Temple's bound by hand for the lowest Pᵉ level of charges −2, −3, +9 with masses 4, 1, ∞

Particles 1, 2 and 3 have charges −2, −3, +9 and masses 4, 1, ∞, and move in continuous space. With ħ = 1,
H = p₁²/8 + p₂²/2 − 18/r₁ − 27/r₂ + 6/r₁₂,
where r₁ and r₂ are measured from particle 3.
The Pᵉ sector has L = 1 and even parity. It has no s orbitals, so its continuum starts at E∞ = −162, the 2p energy of the pair (1, 3). Enclose its lowest level E₁ with a single exponential, relative to the binding energy B = E∞ − E₁.

Bounds are rounded outwards (lower ones down, upper ones up). Gaps and the final percentages come from the printed numbers.

The next level. Removing the positive term 6/r₁₂ lowers the first levels to −253.125 (2p2p), −202.5 (2p3p) and −184.781… (2p4p). On 2p2p and 2p3p, r₁₂ has the matrix D ≈ [0.1997, −0.06223; −0.06223, 0.4696], and by Cauchy–Schwarz 1/r₁₂ is at least the operator that is D⁻¹ on them and 0 elsewhere (Bazley's projection). Adding 6D⁻¹ to their energies gives [−221.786, 4.153; 4.153, −189.173], with eigenvalues −222.31 and −188.65. 2p4p and the higher states stay put, so, rounding down, E₂ ≥ −188.7. With no level in between, (H − E₁)(H + 188.7) ≥ 0, which is Temple's E₁ ≥ ⟨H⟩ − σ²/(−188.7 − ⟨H⟩) for a state with ⟨H⟩ < −188.7 and variance σ².

An uncorrelated function. Take φ = A exp(−36r₁ − 11r₂), with wⱼ = xⱼ + iyⱼ, A = w₁z₂ − z₁w₂ and θᵢ the angle at particle i:
Hφ/φ = −222.5 − 5/r₂ + 6/r₁₂.
Here ⟨1/r₂⟩ = 5.5 and ⟨1/r₁₂⟩ ≈ 5.10336, so ⟨H⟩ ≈ −222.5000 − 27.5000 + 30.6202 = −219.3798, which rounds up to −219.379. Also ⟨1/r₁₂²⟩ ≈ 33.4185, ⟨1/r₂²⟩ = 121/3 and ⟨1/(r₂r₁₂)⟩ ≈ 35.0366. The covariances of 1/r₂ and 1/r₁₂ are
[10.083, 6.9681; 6.9681, 7.3742].
Weighted by the coefficients in Hφ/φ, the diagonal gives 252.1 + 265.5 and the cross terms −418.1, so σ² ≈ 99.5. Subtracting 99.5/30.679 gives −222.63 ≤ E₁ ≤ −219.379.

A correlated function. Take φ = A exp(−36r₁ − 12.5r₂ + 1.25r₁₂):
Hφ/φ ≈ −241.101563 − 2/r₂ + 2.875/r₁₂ + 11.25 cos θ₁ + 15.625 cos θ₂.
Here ⟨1/r₂⟩ ≈ 5.67211, ⟨1/r₁₂⟩ ≈ 5.15387, ⟨cos θ₁⟩ ≈ 0.321049 and ⟨cos θ₂⟩ ≈ 0.924620, so ⟨H⟩ ≈ −241.101563 − 11.344220 + 14.817376 + 3.611801 + 14.447188 = −219.569418, which rounds up to −219.5694. The covariances of 1/r₂, 1/r₁₂, cos θ₁ and cos θ₂ are
[10.926, 7.1607, 0.39782, −0.24245; 7.1607, 7.3477, −0.062769, −0.18077; 0.39782, −0.062769, 0.17996, −0.010043; −0.24245, −0.18077, −0.010043, 0.014473].
Weighted by the coefficients in Hφ/φ, the diagonal gives 43.704 + 60.733 + 22.776 + 3.533 and the cross terms −108.929, so σ² ≈ 21.82. Subtracting 21.82/30.8694 gives −220.277 ≤ E₁ ≤ −219.5694.

For scale, a separate calculation with 91 Hylleraas terms gives −219.66373 ≤ E₁ ≤ −219.66331, whose upper end gives B ≈ 57.7. These are several choices of exp(−αr₁ − βr₂ + γr₁₂), some tuned on a coarse grid:
choice | α, β, γ | E₁ ≤ | σ² | E₁ ≥ | gap/B
hydrogenic | 36, 13.5, 0 | −216.669 | 361.8 | −229.61 | 0.22
tuned for ⟨H⟩ at γ = 0 | 35.5, 11, 0 | −219.403 | 101 | −222.70 | 0.057
tuned for Temple at γ = 0 | 36, 11, 0 | −219.379 | 99.5 | −222.63 | 0.056
tuned for ⟨H⟩ | 36, 12, 1 | −219.595 | 27.3 | −220.479 | 0.015
tuned for Temple | 36, 12.5, 1.25 | −219.5694 | 21.82 | −220.277 | 0.012
exact cusps | 36, 13.5, 2.4 | −219.236 | 83.3 | −221.97 | 0.047

One more term, ψ = (1 + t f) A exp(−36r₁ − 12.5r₂ + 1.25r₁₂), with t chosen for the lower bound:
f | t | E₁ ≤ | σ² | E₁ ≥ | gap/B
r₁₂² | −0.54 | −219.492 | 21.7 | −220.197 | 0.012
r₁r₂ cos θ₃ | 1.9 | −219.6009 | 15.8 | −220.113 | 0.0089
(r₁ − r₂)² | 0.45 | −219.594 | 20.03 | −220.243 | 0.011
The table leaves out f = r₁₂, r₁r₂, r₁, r₂, r₂² and (r₁₂ − r₂), each of which removes under 3% of the lower bound's error. For f = r₁r₂ cos θ₃, in Lehmann's form, E₁ ≥ −188.7 + ‖(H + 188.7)ψ‖²/⟨ψ|H + 188.7|ψ⟩ ≈ −188.7 − (974.740 − 5.36700t + 1.15275t²)/(30.8694 − 0.00114281t − 0.00815106t²), which at t = 1.9 is at least −220.113.

Measured from −219.66331, that function's upper bound is 0.11% of B higher and its lower bound 0.78% lower, against 58% without repulsion. Bazley's small matrix itself gives E₁ ≥ −222.4, which is 4.7% lower.